Proving the ground-state spin of a triangular prism as the repulsion varies

The six sites have one orbital each, and the nine bonds are 1–2–3, 4–5–6, 1–3, 1–4, 2–5, 3–6 and 4–6. The Hamiltonian is H = −t Σ hᵢⱼ + U Σ nᵢ↑nᵢ↓, where hᵢⱼ = Σσ (c†ᵢσ cⱼσ + h.c.) hops along a bond. Here t = −1, so energies are in units of |t|.

E(S) is the finite model's lowest energy with six electrons and total spin S. Which spin is lowest at each point of 3 ≤ U ≤ 8?

Lower bounds are rounded down, intervals where the spin is proved are rounded inwards, and those that contain a crossing outwards. Percentages come from the printed intervals.

The one-electron levels are −2 (twice), 0 (twice), 1 and 3, so six free electrons leave an open shell, with two in the two orbitals at 0. Values on a grid prove nothing in between, but each E is a minimum of functions linear in U, and so is concave. It therefore lies above the chord through any two lower bounds, between their points, and below the straight line ⟨H(U)⟩ of any one trial state, whose slope is that state's number of doubly occupied sites. The lower bounds below come from verified Cholesky factorizations (the numbers of multiplets are 175 for S = 0 and 189 for S = 1; 0.3 s in all), and the lines from the lowest state at each point, rounded upwards.

U | E(0) ≥ | line above E(0) | E(1) ≥ | line above E(1) | other spins ≥
3 | −4.4294 | −7.0673 + 0.8794U | −4.6044 | −7.3125 + 0.9028U | −2.8552
4 | −3.7266 | −5.9365 + 0.5525U | −3.7899 | −6.6919 + 0.7256U | −2.3522
4.36 | −3.5374 | −5.7186 + 0.5004U | −3.5401 | −6.4291 + 0.6627U | −2.1994
4.5 | −3.4686 | −5.6377 + 0.4821U | −3.4490 | −6.3235 + 0.6389U | −2.1437
6 | −2.8641 | −4.8865 + 0.3371U | −2.6632 | −5.1949 + 0.422U | −1.6634
8 | −2.3109 | −4.1248 + 0.2268U | −2.0102 | −4.0112 + 0.2502U | −1.2596

The lines above E(0) from U = 6 and 8 meet at U ≈ 6.9057, at a height of −2.5586. The nearest rival chord, under E(1), is at −2.3675 there and clears both ends too, so S = 0 on that whole interval. Between U = 4.36 and 4.5, the chord under E(0) minus the line −6.4291 + 0.6627U above E(1) goes from 0.002328 to −0.02165, which gives S = 1 from 4.36 up to 4.373. Between U = 4.5 and 4.36, the chord under E(1) minus the line −5.6377 + 0.4821U above E(0) goes from 0.01925 to −0.004356, which gives S = 0 from 4.5 down to 4.386. The points were chosen one at a time, each near the middle of a long stretch that was still open. Using every interval's chords and the lines from its two ends, they decide this much:

point added | proved | share of the range left open
3 and 8 | S = 1 on (3, 3.36); S = 0 on (6.98, 8) | 72%
6 | S = 1 on (3, 3.45); S = 0 on (5.36, 8) | 38%
4 | S = 1 on (3, 4.21); S = 0 on (5.12, 8) | 18%
4.5 | S = 1 on (3, 4.33); S = 0 on (4.41, 8) | 1.6%
4.36 | S = 1 on (3, 4.373); S = 0 on (4.382, 8) | 0.18%

The triplet and the singlet cross somewhere in 4.373 ≤ U ≤ 4.382. At U = 4.36 their lines' slopes are 0.6627 and 0.5004, so raising U favours the singlet.